An electron in a plane with charges 1 and −0.25 at a separation of 0.6: a lower bound from the local energy, built term by term

An electron moves in the xz plane around two fixed point charges on the z axis: A, of charge 1, at z = −0.3, and B, of charge −0.25, at z = 0.3. Its distances are a from A and b from B. E is the ground-state energy. In atomic units, without the constant Coulomb energy between A and B,
  H = −∇²/2 + V, with V = 1/(4b) − 1/a.
A large variational calculation gives E ≈ −1.56896 (computed), and the continuum starts at 0. The task is to prove a lower bound without a basis set.

The configurations are |a − b| ≤ 0.6 ≤ a + b. Let c = (a² + b² − 0.36)/(2ab), the cosine of the angle between the directions to A and B. The lowest state is unique and has no nodes, so it is a function of a and b. With Δ = ∇²,
  |∇a|² = 1, |∇b|² = 1, ∇a·∇b = c, Δa = 1/a, Δb = 1/b.

The local energy of φ = exp(−S) is
  W = Hφ/φ = V + ΔS/2 − |∇S|²/2.
For any state ψ of this form, integration by parts gives ⟨ψ|H − W|ψ⟩ = ∫|∇ψ − ψ∇φ/φ|²/2 ≥ 0, so E ≥ inf W (Barta's inequality). Here S must be finite inside the region. It may have cusps, but no kink across a line, which would add a delta function to W. W is concave in the coefficients of S, so optimizing them is a convex problem with one constraint for each configuration, and only a few constraints are active. Adding a multiple of f to S changes W at the rate Δf/2 − ∇S·∇f. It can raise the best bound by at most its coefficient times the sum of these rates, weighted by the active constraints' Lagrange multipliers. Limits are for ε → 0⁺. Where W diverges, the constraint is that its leading coefficient is not negative, and the rates are those of that coefficient. The rates use the printed coefficients. Multipliers and optimized values are only computed. The multipliers add up to 1, apart from those where W diverges, and negligible ones are left out. “Proved” means that W ≥ the bound, with its denominators cleared, was verified rigorously for all configurations by Bernstein subdivision. Proved bounds are rounded down, and the gaps and their percentages come from the bounds and E as printed.

Start with S = αa + βb, for which
  W = (α − 2)/(2a) + (2β + 1)/(4b) − α²/2 − β²/2 − αβc.
With β = −0.11 and α = 2.01, E ≥ −1.81 is proved, which leaves a gap of 0.24 to the computed E.
At the optimum, the active constraints are:
  (1) a = 1/ε, b = 1/ε + 0.6 (far away, on the axis, on the side of A): W → −α²/2 − αβ − β²/2, multiplier 0.62
  (2) a = 0.095, b = 0.505 (between A and B, on the side of A): multiplier 0.38
Constraint (2) lies on a = 0.3 + 0.5ℓ, b = 0.3 − 0.5ℓ for some ℓ, where
  W = −(α − β)²/2 + 5(α − 2)/(3 + 5ℓ) + 5(2β + 1)/(2(3 − 5ℓ)).

Each new term comes from a scan of simple ones, with constants sized from the variational wave function. Every candidate in turn is added, with all the coefficients roughly optimized, and one is picked by how much of the gap it closes, with a penalty for a long Δf. The other candidates shown are sampled afterwards, favouring those that gain, but leaving out any that beat it or nearly tie. Pairs of the candidates shown are tried too, though some may be skipped. A pair is kept only if it looks clearly better than those tried that include the term picked and have no tiny coefficient. The search also tries dropping a term that it added earlier, or changing any constant in it. These tries are reported only when they are adopted.

Round 1. About 50 candidates are tried for a term γf, including these:
  f = ln(a² + b²), Δf = 36/(25(a² + b²)²).
  f = a/(1 + b), Δf = 1/(a(1 + b)) − a/(b(1 + b)²) − 2c/(1 + b)² + 2a/(1 + b)³.
  f = ln(0.3 + b²), Δf = 4/(0.3 + b²) − 4b²/(0.3 + b²)².
  f = ab/(0.5 + ab), Δf = 2(2ab − 1)(9 − 50a² − 50b²)/(25ab(1 + 2ab)³).
  f = ln(1.6 − a + b), Δf = −1/(a(1.6 − a + b)) + 1/(b(1.6 − a + b)) + 2(c − 1)/(1.6 − a + b)².
  f = a², Δf = 4. It makes ε²W → −2γ² at a = 1/ε + 0.6, b = 1/ε, so γ = 0.
With all the coefficients optimized again:
  f | rates at (1), (2) | weighted sum | best γ | bound
  ln(a² + b²) | 0, 17 | 6.5 | 0.024 | −1.673
  a/(1 + b) | 0, 2.4 | 0.91 | 0.20 | −1.638
  ln(0.3 + b²) | 0, 5.8 | 2.2 | 0.098 | −1.695
  ab/(0.5 + ab) | 0, 0.96 | 0.36 | 0.10 | −1.772
  ln(1.6 − a + b) | 0, −0.51 | −0.19 | −0.54 | −1.714
Keep a/(1 + b), so that S = αa + βb + γa/(1 + b).
With γ = 0.2, β = −0.08 and α = 1.881, E ≥ −1.639 is proved, which leaves a gap of 0.070.
At the optimum, the active constraints are:
  (1) a = 0.336, b = 0.743 (on the side of A): multiplier 0.88
  (2) a = 0.095, b = 0.505 (between A and B, on the side of A): multiplier 0.12

Round 2. About 50 candidates are tried for a term δf, including these:
  f = ln(1 + a²), Δf = 4/(1 + a²)².
  f = ln(a² + b²).
  f = ln(1.6 − a + b).
  f = ln(1 + a + b), Δf = 1/(a(1 + a + b)) + 1/(b(1 + a + b)) − 2(1 + c)/(1 + a + b)².
  f = b²/(0.3 + b²), Δf = 4/(0.3 + b²) − 12b²/(0.3 + b²)² + 8b⁴/(0.3 + b²)³.
  f = (a − b)²/(0.2 + (a − b)²), Δf = 2(9 − 185a² + 370ab − 185b² + 250a⁴ − 1000a³b + 1500a²b² − 1000ab³ + 250b⁴)/(5ab(1 + 5a² − 10ab + 5b²)³).
  f = (a − b)³, Δf = −3a²/b + 21a + 3b²/a − 21b − 12ac + 12bc.
With all the coefficients optimized again:
  f | rates at (1), (2) | weighted sum | best δ | bound
  ln(1 + a²) | 0.45, 1.6 | 0.59 | 0.039 | −1.624
  ln(a² + b²) | −2.8, 17 | −0.42 | no gain (meaning under about 1% of what is left to gain)
  ln(1.6 − a + b) | −0.096, −0.53 | −0.15 | −0.41 | −1.584
  ln(1 + a + b) | −0.80, 3.9 | −0.24 | −0.20 | −1.598
  b²/(0.3 + b²) | −0.93, 2.2 | −0.55 | −0.037 | −1.623
  (a − b)²/(0.2 + (a − b)²) | −0.94, −5.0 | −1.4 | −0.0054 | −1.631
  (a − b)³ | −0.95, −4.9 | −1.4 | −0.017 | −1.619
Keep ln(1.6 − a + b), so that S = αa + βb + γa/(1 + b) + δ ln(1.6 − a + b).
With δ = −0.4, γ = 0.18, β = 0.0686 and α = 1.706, E ≥ −1.5844 is proved, which leaves a gap of 0.015.
At the optimum, the active constraints are:
  (1) a = 0.41, b = 1.01 (on the axis, on the side of A): multiplier 0.75
  (2) a = 0.3, b = 0.3 (between A and B, in the midplane): multiplier 0.25
  (3) a = ε, b = 0.6 + ε (at A): εW → α/2 + 5γ/16 − 5δ/22 − 1, multiplier 1.3
Constraint (1) lies on a = b − 0.6, where
  W = (22β + 10δ + 11)/(44b) + 5γ/(2(1 + b)(5b − 3)) − γ(5b − 3)/(10b(1 + b)²) − γ/(1 + b)² + γ(5b − 3)/(5(1 + b)³) + 5(11α − 5δ − 22)/(22(5b − 3)) − (α + β + γ/(1 + b) − 0.2γ(5b − 3)/(1 + b)²)²/2.

Round 3. About 45 candidates are tried for a term ηf, including these:
  f = ln(1 + a² + b²), Δf = 236/(25(1 + a² + b²)²).
  f = ln(5 + a + b), Δf = 1/(a(5 + a + b)) + 1/(b(5 + a + b)) − 2(1 + c)/(5 + a + b)².
  f = (a − b)⁶, Δf = 6(a − b)⁵/a − 6(a − b)⁵/b + 60(1 − c)(a − b)⁴.
  f = ln(1 + a + b).
  f = ln(0.9 − a + b), Δf = −1/(a(0.9 − a + b)) + 1/(b(0.9 − a + b)) + 2(c − 1)/(0.9 − a + b)².
With all the coefficients optimized again:
  f | rates at (1), (2), (3) | weighted sum | best η | bound
  ln(1 + a² + b²) | −1.4, 3.4, 0 | −0.2 | −0.0029 | −1.5837
  ln(5 + a + b) | −0.357, 0.595, 0.0893 | −0.0029 | no gain
  (a − b)⁶ | −0.34, 0, −0.23 | −0.55 | −0.0052 | −1.5823
  ln(1 + a + b) | −1.16, 2.08, 0.313 | 0.057 | 0.097 | −1.5783
  ln(0.9 − a + b) | −0.483, 2.66, −0.333 | −0.13 | −0.036 | −1.5804
Keep ln(1 + a + b), so that S = αa + βb + γa/(1 + b) + δ ln(1.6 − a + b) + η ln(1 + a + b).
With η = 0.097, δ = −0.6, γ = 0, β = 0.0975 and α = 1.667, E ≥ −1.5788 is proved, which leaves a gap of 0.0098.
At the optimum, the active constraints are:
  (1) a = 0.67, b = 0.67 (in the midplane): multiplier 0.56
  (2) a = 0.37, b = 0.97 (on the axis, on the side of A): multiplier 0.3
  (3) a = 0.3, b = 0.3 (between A and B, in the midplane): multiplier 0.14
  (4) a = ε, b = 0.6 + ε (at A): εW → α/2 + 5γ/16 − 5δ/22 + 5η/16 − 1, multiplier 1.8

Round 4. The term a/(1 + b) now adds little, as the others alone can reach −1.5783.
Drop it, so that S = αa + βb + δ ln(1.6 − a + b) + η ln(1 + a + b).
With η = 0.097, δ = −0.6, β = 0.0975 and α = 1.667, E ≥ −1.5788 is proved, which leaves a gap of 0.0098.
At the optimum, the active constraints are:
  (1) a = 0.37, b = 0.97 (on the axis, on the side of A): multiplier 0.75
  (2) a = 0.3, b = 0.3 (between A and B, in the midplane): multiplier 0.25
  (3) a = ε, b = 0.6 + ε (at A): εW → α/2 − 5δ/22 + 5η/16 − 1, multiplier 1.1

Round 5. About 45 candidates are tried for a term γf, including these:
  f = (a − b)⁶.
  f = (a − b)³.
  f = b²/(1 + b²), Δf = −4(b² − 1)/(1 + b²)³.
  f = a/(0.3 + b), Δf = 1/(a(0.3 + b)) − a/(b(0.3 + b)²) − 2c/(0.3 + b)² + 2a/(0.3 + b)³.
With all the coefficients optimized again:
  f | rates at (1), (2), (3) | weighted sum | best γ | bound
  (a − b)⁶ | −0.39, 0, −0.23 | −0.55 | −0.0056 | −1.5762
  (a − b)³ | 0.90, 0, 0.54 | 1.3 | 0.0059 | −1.5726
  b²/(1 + b²) | −0.94, 2.6, 0 | −0.055 | −0.0034 | −1.5782
  a/(0.3 + b) | −0.52, −0.24, 0.56 | 0.17 | 0.012 | −1.5766
Keep (a − b)³, so that S = αa + βb + δ ln(1.6 − a + b) + η ln(1 + a + b) + γ(a − b)³.
With γ = 0.006, η = 0.096, δ = −0.66, β = 0.127 and α = 1.6342, E ≥ −1.5728 is proved, which leaves a gap of 0.0038.

In all, S = 1.6342a + 0.127b − 0.66 ln(1.6 − a + b) + 0.096 ln(1 + a + b) + 0.006(a − b)³
gives E ≥ −1.5728. The gap is 1.6% of the first one, and 0.24% of the binding energy. Optimized, all the terms give −1.5726, and leaving out one that was added earlier would give:
  without ln(1.6 − a + b): −1.632
  without ln(1 + a + b): −1.707